Sums of squares for the three-spin Ising chain in a transverse field

Each site n ∈ ℤ has a spin ½, with Pauli matrices Xₙ, Yₙ, Zₙ, and

H = Σₙ [−XₙXₙ₊₁Xₙ₊₂ − Zₙ].

Bound the ground-state energy per site, e, by writing H as a constant plus squares.

Bounds are rounded outwards (lower ones down, upper ones up). Gaps come from the printed numbers.

Term by term, e ≥ −2. Anticommuting terms do better: (−X₁X₂X₃ − Z₁)² = 2, so e ≥ −√2 ≥ −1.415.

A square A†A has a nonnegative mean, and a Pauli string's lies in [−1, 1]. Write ≃ for equality once summed over translates.
A = 5 − 2Z₂ − 2Z₃ + Y₁Y₂X₃ − 4X₂X₃X₄ − Y₂Y₃X₄ has A†A = 51 − 20Z₂ − 20Z₃ + 10Y₁Y₂X₃ − 40X₂X₃X₄ − 10Y₂Y₃X₄ ≃ 51 − 40Z₁ − 40X₁X₂X₃.
The summand of H is then ≃ 0.025 A†A − 1.275, so e ≥ −1.275.

Matrix-product states of bond dimension χ give e ≤ −1.192 (χ = 2), −1.197 (χ = 4) and −1.198 (χ = 8 to 32). The best product state found has −1.1721, which puts the correlation energy at about 0.0259. Gaps to −1.198 below are fractions of that.

A semidefinite program finds the best squares built from all strings, of limited length, in a window of sites, with leftover terms of H bounded by their size:

most factors | most sites spanned | window | strings | e ≥ | gap | time
1 | 1 | 4 | 13 | −2 | 31× | 0.01 s
1 | 1 | 12 | 37 | −2 | 31× | 0.01 s
2 | 2 | 4 | 40 | −1.280 | 317% | 0.02 s
2 | 2 | 10 | 112 | −1.240 | 162% | 0.05 s
2 | 3 | 6 | 100 | −1.248 | 193% | 0.04 s
3 | 3 | 4 | 112 | −1.267 | 266% | 0.03 s
3 | 3 | 6 | 208 | −1.248 | 193% | 0.1 s
2 | 3 | 10 | 184 | −1.227 | 112% | 0.1 s
3 | 3 | 8 | 304 | −1.226 | 108% | 0.6 s
3 | 3 | 12 | 496 | −1.218 | 77% | 4 s
3 | 4 | 6 | 397 | −1.248 | 193% | 0.5 s
4 | 4 | 6 | 640 | −1.248 | 193% | 2 s

So −1.218 ≤ e ≤ −1.198. The lower bound comes from the row (3, 3, 12), by a separate certificate that is not printed. The row (2, 3, 10) falls from −1.227 to −1.234 when the squares may not use Xₙ anywhere, −1.233 without Yₙ, −1.231 without XₙXₙ₊₁, −1.229 without YₙXₙ₊₁, −1.229 without XₙYₙ₊₁, −1.229 without YₙXₙ₊₂, −1.228 without ZₙXₙ₊₁ and −1.228 without XₙZₙ₊₁. Other strings, which it uses no more than these, were not tested.

uncertified mean | best row's optimum | trial state
XₙXₙ₊₁Xₙ₊₂ | 0.625 | 0.611
Zₙ | 0.593 | 0.587